Quenched free energy of a disordered Blume–Capel chain

An infinite chain has spins σ = 0, ±1. A step adds a spin, with weight x^(1 + σσ′) for its bond, times u if it is ±1 or v if it is 0. Steps are independently of type A with u = 4 or B with u = 1, equally likely, and x = 2 and v = 1 throughout. Bound γ = lim ⟨ln Z⟩/N = −βf per step.

Bounds are rounded outwards (lower ones down, upper ones up), as are the least and greatest ratios below. Gaps come from the printed numbers.

The state is the last spin, ±1 or 0. From the old state (row) to the new (column), the transfer matrices are A = [20 2; 16 2] and B = [5 2; 4 2].

By Jensen, averaging Z itself bounds γ from above: (1/2)A + (1/2)B = [25 4; 20 4]/2 has the characteristic polynomial 2λ² − 29λ + 10 and top eigenvalue (29 + √761)/4 ≈ 14.1466, so γ ≤ 2.6495. Multiplying each type's matrix by some c > 0 only adds ⟨ln c⟩ to γ, but can improve this annealed bound (Morita). Annealing shifts the types' frequencies to 0.764 and 0.236, and c = (1, 3) counters that. It gives [35 8; 28 8]/2, with eigenvalue (43 + 5√65)/4 ≈ 20.8278, and subtracting (1/2) ln 3 leaves γ ≤ 2.4870. Such weights on runs of 2, 3 and 4 steps give 2.4863099, 2.4863099 and 2.4863099. From below, ln Z is convex in the entries' logarithms, so each entry may be replaced by its geometric mean: [10 2; 8 2] has eigenvalue 11.6569, and γ ≥ 2.4558.

End the product of matrices with the column e = (4, 3), which doesn't change γ. A step M after the k steps W multiplies Z by a weighted mean of the ratios of WMe's components to We's, whatever came earlier. So the mean logarithms of the least and greatest ratio bound γ.
k = 0: Ae = (86, 70): 43/2 to 70/3; Be = (26, 22): 13/2 to 22/3. So (1/2) ln(43/2) + (1/2) ln(13/2) ≤ γ ≤ (1/2) ln(70/3) + (1/2) ln(22/3), or 2.469 ≤ γ ≤ 2.572.
k = 1: AAe = (1860, 1516): 930/43 to 758/35; ABe = (564, 460): 282/43 to 46/7; BAe = (570, 484): 285/13 to 22; BBe = (174, 148): 87/13 to 74/11. So (1/4) ln(930/43) + (1/4) ln(282/43) + (1/4) ln(285/13) + (1/4) ln(87/13) ≤ γ ≤ (1/4) ln(758/35) + (1/4) ln(46/7) + (1/4) ln 22 + (1/4) ln(74/11), or 2.4857 ≤ γ ≤ 2.4889.
k = 2: AAAe = (40232, 32792): 21.630 to 21.631; AABe = (12200, 9944): 610/93 to 6.560; ABAe = (12368, 10088): 21.929 to 21.931; ABBe = (3776, 3080): 944/141 to 154/23; BAAe = (12332, 10472): 21.635 to 238/11; BABe = (3740, 3176): 374/57 to 794/121; BBAe = (3818, 3248): 1909/87 to 812/37; BBBe = (1166, 992): 583/87 to 248/37. The unrounded ratios give 2.486294 ≤ γ ≤ 2.486388.
k = 3: AAAAe = (870224, 709296): 21.630 to 21.631; AAABe = (263888, 215088): 6.559 to 6.560; AABAe = (267536, 218064): 21.929 to 21.930; AABBe = (81680, 66576): 6.695 to 6.696; ABAAe = (267584, 218256): 21.635 to 21.636; ABABe = (81152, 66192): 6.561 to 6.562; ABBAe = (82856, 67584): 21.942 to 768/35; ABBBe = (25304, 20640): 6.701 to 516/77; BAAAe = (266744, 226512): 21.630 to 21.631; BAABe = (80888, 68688): 6.559 to 6.560; BABAe = (82016, 69648): 1864/85 to 21.930; BABBe = (25040, 21264): 6.695 to 6.696; BBAAe = (82604, 70272): 21.635 to 21.636; BBABe = (25052, 21312): 6.561 to 6.562; BBBAe = (25586, 21768): 1163/53 to 21.944; BBBBe = (7814, 6648): 6.701 to 831/124. The unrounded ratios give 2.4863093 ≤ γ ≤ 2.4863123.

Gaps are relative to the plain annealed bound's excess over the last row's midpoint, 0.163.
k | sequences | γ ≥ | γ ≤ | gap | time
3 | 16 | 2.4863093 | 2.4863123 | 0.0018% | <0.01 s
4 | 32 | 2.486309854 | 2.486309944 | 5.5×10⁻⁵% | <0.01 s
5 | 64 | 2.486309868 | 2.486309872 | 2.5×10⁻⁶% | <0.01 s

The periodic chain AB = [108 44; 88 36] grows at 2.4845 per step, below γ. Long pure stretches, with eigenvalues 11 + √113 and (7 + √41)/2, give 2.4882, above γ.